A trapped atom with Weyl spin–orbit coupling

A spin-½ particle in three continuum dimensions has H = ½p² + ½r² + 0.25σ·p, with Pauli matrices σ and ħ = m = 1. Enclose E, the second level of total angular momentum J = 1/2.

Bounds, including intermediate ones, are rounded outwards (lower ones down, upper ones up). Relative gaps and percentages come from the printed numbers.

The oscillator states (n, ℓ) in this sector have ℓ = 0 or 1, and energy 2n + ℓ + 3/2. The term in σ·p joins (n, 0) to (n, 1), with the squared element 0.0625(n + 3/2), and (n, 1) to (n + 1, 0), with 0.0625(n + 1). The sector is a chain with energies aᵢ and bonds bᵢ from i to i + 1:
i | n, ℓ | aᵢ | bᵢ²
0 | 0, 0 | 1.5 | 0.09375
1 | 0, 1 | 2.5 | 0.0625
2 | 1, 0 | 3.5 | 5/32
3 | 1, 1 | 4.5 | 0.125
4 | 2, 0 | 5.5 | 7/32
5 | 2, 1 | 6.5 | 0.1875
6 | 3, 0 | 7.5 | 9/32
7 | 3, 1 | 8.5 | 0.25

Cutting the chain gives upper bounds. For lower bounds, Cauchy–Schwarz trades each bond b of the tail for shifts −w and −b²/w of its two sites. If the tail then stays above ε, there are at most as many levels below ε as negative pivots dᵢ = aᵢ − ε − bᵢ²/dᵢ₊₁.

Keep 3 sites, with w alternating between 0.081 and 0.044 from b₂ on. Site 3 becomes 4.5 − 0.044 − (5/32)/0.081 ≥ 2.5269, and site 4 becomes 5.5 − 0.081 − 0.125/0.044 ≥ 2.5780. Every two sites these rise by 1.2 and 0.58. At ε = 2.5220:
  d₂ = 0.978 − 0.081 ≈ 0.897
  d₁ = −0.022 − 0.0625/0.897 ≈ −0.0916767
  d₀ = −1.022 + 0.09375/0.0916767 ≈ 0.00062
With one negative pivot, E ≥ 2.5220. The plain cut at ε = 2.5271 has
  d₂ = 0.9729
  d₁ = −0.0271 − 0.0625/0.9729 ≈ −0.091341
  d₀ = −1.0271 + 0.09375/0.091341 ≈ −0.00073
With two negative pivots, E ≤ 2.5271.

Keep 6 sites, with w alternating between 0.039 and 0.048 from b₅ on. Site 6 becomes 7.5 − 0.048 − 0.1875/0.039 ≥ 2.644307692, and site 7 becomes 8.5 − 0.039 − (9/32)/0.048 ≥ 2.601625000. Every two sites these rise by 0.40 and 0.70. At ε = 2.522064407:
  d₅ = 3.977935593 − 0.039 ≈ 3.938936
  d₄ = 2.977935593 − (7/32)/3.938936 ≈ 2.9224003
  d₃ = 1.977935593 − 0.125/2.9224003 ≈ 1.935162534
  d₂ = 0.977935593 − (5/32)/1.935162534 ≈ 0.8971930211
  d₁ = −0.022064407 − 0.0625/0.8971930211 ≈ −0.09172611694
  d₀ = −1.022064407 + 0.09375/0.09172611694 ≈ 0.0000000074
With one negative pivot, E ≥ 2.522064407. The plain cut at ε = 2.522064430 has
  d₅ = 3.97793557
  d₄ = 2.97793557 − (7/32)/3.97793557 ≈ 2.92294473
  d₃ = 1.97793557 − 0.125/2.92294473 ≈ 1.935170478
  d₂ = 0.97793557 − (5/32)/1.935170478 ≈ 0.8971933296
  d₁ = −0.02206443 − 0.0625/0.8971933296 ≈ −0.09172611599
  d₀ = −1.02206443 + 0.09375/0.09172611599 ≈ −0.0000000050
With two negative pivots, E ≤ 2.522064430.

In exact arithmetic, with gaps relative to the oscillator energy 1:
sites | first w | lower | upper | relative gap | seconds
2 | 0.07 | 2.521 | 2.587 | 0.066 | 0.03
3 | 0.081 | 2.5220 | 2.5271 | 0.0051 | 0.04
4 | 0.043 | 2.52206 | 2.52219 | 1.3e-4 | 0.04
5 | 0.056 | 2.5220643 | 2.5220667 | 2.4e-6 | 0.04
6 | 0.039 | 2.522064407 | 2.522064430 | 2.3e-8 | 0.04

The eigenstate's weights on sites 0 to 5 are about 0.0766, 0.8542, 0.0663, 0.0028, 4.1e-5 and 5.7e-7 (uncertified). Second-order perturbation theory from site 1 gives 2.5 + 0.09375/1 − 0.0625/1 ≈ 2.53125, which is above the best upper bound by 0.92% of 1.

The lowest level at four values of J:
J | without σ·p | lower | upper
1/2 | 1.5 | 1.41138 | 1.41139
3/2 | 2.5 | 2.35929 | 2.35930
5/2 | 3.5 | 3.31125 | 3.31126
7/2 | 4.5 | 4.26643 | 4.26644
Of these, J = 1/2 is the lowest.